Lowest level of a quantum-well structure with 200 meV barriers

In this cross-section the outer rectangles reach to infinity. The inner columns are 4, 5 and 6 nm wide, and the inner rows, from the top, 4, 5 and 3 nm high.

  1    2    3    4    5
  6   [7]  [8]  [9] [10]
[11] [12] [13] [14]  15
 16  [17] [18] [19]  20
 21   22  [23]  24   25

Brackets mark the well material, with V = 0 and effective mass m = 0.2. Elsewhere V = 200 meV and m = 0.22. Bound the lowest level E of −∇·c∇ + V in the plane, where c = (38.1/m) meV·nm², and its binding energy below the continuum of the quantum wells. Then bound the probabilities of some well-occupied rectangles.

Bounds, including those on the binding energy and probabilities, are rounded outwards (lower ones down, upper ones up). Gaps, binding energies and the probabilities' ranges come from the printed bounds.

In meV and nm, c = 190.5 in the well and 173.2 outside. Motion along any one column or row costs at least that line's one-dimensional lowest level ε.

line | well widths | ε ≥
column 1, 6, 11, 16, 21 | 5 nm | 37.2
column 2, 7, 12, 17, 22 | 12 nm | 9.5
column 3, 8, 13, 18, 23 | unbounded | 0
column 4, 9, 14, 19, 24 | 12 nm | 9.5
column 5, 10, 15, 20, 25 | 4 nm | 50.1
row 1, 2, 3, 4, 5 | no well | 200
row 6, 7, 8, 9, 10 | unbounded | 0
row 11, 12, 13, 14, 15 | unbounded | 0
row 16, 17, 18, 19, 20 | 15 nm | 6.4
row 21, 22, 23, 24, 25 | 5 nm | 37.2

The outermost lines put the continuum's edge between 37.2615 and 37.2616. With ε as the potential along the other axis, and the smaller c throughout, the adiabatic bound is E ≥ 8.9 by columns and 8.5 by rows. Hard walls around a 15×12 nm rectangle give E ≤ 190.5×41π²/3600 ≤ 21.5, already a bound state.

Hersch's method gives each shared border its own number p, and adds p∫ψ² over that border to the energy on one side and −p∫ψ² on the other, which changes nothing in total. Each rectangle then separates into intervals with these Robin coefficients at their ends (c∂ψ/∂n + pψ = 0), and E is at least the lowest rectangle's level. The table gives each interval's two coefficients and its ground state, with rounded constants and coordinates measured within the rectangle, and adds up the exact levels, each rounded down.

rectangle | x ends: ground state | y ends: ground state | level ≥
1 | (open, −160.2): exp(0.925x) | (−81.2, open): exp(−0.469y) | 200 − 148.2 − 38.1 = 13.7
2 | (160.2, −18): sin(0.225x + 0.24) | (−183.8, open): exp(−1.06y) | 200 + 8.7 − 195.1 = 13.6
3 | (18, 10.4): cos(0.174x − 0.54) | (−182.1, open): exp(−1.05y) | 200 + 5.2 − 191.5 = 13.7
4 | (−10.4, 42.1): sin(0.107(6−x) + 0.42) | (−180.6, open): exp(−1.04y) | 200 + 2.0 − 188.4 = 13.6
5 | (−42.1, open): exp(−0.243x) | (−174.6, open): exp(−1.01y) | 200 − 10.3 − 176.1 = 13.6
6 | (open, −130.9): exp(0.756x) | (−122.8, 81.2): cosh(0.710(4−y) + 0.79) | 200 − 99.0 − 87.4 = 13.6
7 | (130.9, −17.7): sin(0.215x + 0.30) | (−29.4, 183.8): sin(0.160(4−y) + 0.16) | 8.7 + 4.8 = 13.5
8 | (17.7, 11.4): cos(0.169x − 0.50) | (−23, 182.1): sin(0.208(4−y) + 0.21) | 5.4 + 8.2 = 13.6
9 | (−11.4, 66.8): sin(0.131(6−x) + 0.36) | (−18.6, 180.6): sin(0.233(4−y) + 0.24) | 3.2 + 10.3 = 13.5
10 | (−66.8, open): exp(−0.351x) | (62.9, 174.6): sin(0.441(4−y) + 0.45) | −23.5 + 37.0 = 13.5
11 | (open, −58.4): exp(0.307x) | (128.2, 122.8): sin(0.407y + 0.54) | −18.0 + 31.5 = 13.5
12 | (58.4, −18.3): sin(0.134x + 0.41) | (28.3, 29.4): cos(0.232y − 0.57) | 3.4 + 10.2 = 13.6
13 | (18.3, 11.9): cos(0.172x − 0.51) | (20.9, 23): cos(0.205y − 0.49) | 5.6 + 7.9 = 13.5
14 | (−11.9, 166.9): sin(0.171(6−x) + 0.19) | (25.9, 18.6): cos(0.206y − 0.58) | 5.5 + 8.0 = 13.5
15 | (−166.9, open): exp(−0.964x) | (−7.1, −62.9): cosh(0.383y − 0.11) | 200 − 160.9 − 25.5 = 13.6
16 | (open, −126): exp(0.728x) | (147.2, −128.2): sinh(0.739y + 1.3) | 200 − 91.7 − 94.6 = 13.7
17 | (126, −27.2): sin(0.144x + 0.21) | (134, −28.3): sin(0.226y + 0.31) | 3.9 + 9.7 = 13.6
18 | (27.2, 23.2): cos(0.218x − 0.58) | (55.4, −20.9): sin(0.155y + 0.49) | 9.0 + 4.5 = 13.5
19 | (−23.2, 194): sin(0.0947(6−x) + 0.093) | (142.5, −25.9): sin(0.250y + 0.32) | 1.7 + 11.9 = 13.6
20 | (−194, open): exp(−1.12x) | (175.3, 7.1): sin(0.424y + 0.40) | 200 − 217.4 + 31.0 = 13.6
21 | (open, −102.9): exp(0.594x) | (open, −147.2): exp(0.850y) | 200 − 61.2 − 125.2 = 13.6
22 | (102.9, −119.6): cosh(0.691x + 1.3) | (open, −134): exp(0.774y) | 200 − 82.7 − 103.7 = 13.6
23 | (119.6, 109.3): sin(0.395x + 0.56) | (open, −55.4): exp(0.291y) | 29.7 − 16.2 = 13.5
24 | (−109.3, 39.1): cosh(0.631(6−x) + 0.37) | (open, −142.5): exp(0.823y) | 200 − 69.1 − 117.3 = 13.6
25 | (−39.1, open): exp(−0.226x) | (open, −175.3): exp(1.01y) | 200 − 8.9 − 177.5 = 13.6

Hence E ≥ 13.5, set by rectangles 7, 9, 10, 11, 13, 14, 18 and 23. Subdividing tightens this. Each row below uses the optimal p on its grid for the lower bound, and Rayleigh–Ritz with piecewise biquadratic functions for the upper one. Those end in exponential tails.

parts per inner side | per open side | numbers p | lower | upper | gap/binding | time
1 | 1 | 40 | 13.63 | 14.49 | 3.7% | 10 ms
2 | 2 | 180 | 13.80 | 13.97 | 0.73% | 30 ms
4 | 4 | 760 | 13.888 | 13.934 | 0.20% | 0.1 s
8 | 8 | 3120 | 13.916 | 13.928 | 0.051% | 0.5 s
16 | 17 | 13284 | 13.9245 | 13.9274 | 0.012% | 4.2 s

It binds by 23.3341 to 23.3371 meV (the table divides by the first), where the adiabatic bound allows 28.4 and the certificate 23.8.

Add a potential ±v where the ground state has probability P. As a trial state it gives E(±v) ≤ E ± vP, so with E ≤ 13.9274, Hersch's lower bounds on E(+v) and E(−v) confine P.

place | v | E(+v) ≥ | E(−v) ≥ | proved range of P | best trial state
13 | 1 | 14.2201 | 13.6078 | 29.2% to 32.0% | 30.6%
14 | 1 | 14.0811 | 13.7450 | 15.3% to 18.3% | 16.8%
12 | 1 | 14.0305 | 13.7981 | 10.3% to 13.0% | 11.6%
8 | 2 | 14.1069 | 13.7151 | 8.9% to 10.7% | 9.8%
the barrier | 5 | 13.9683 | 13.8631 | 0.8% to 1.3% | 1.1%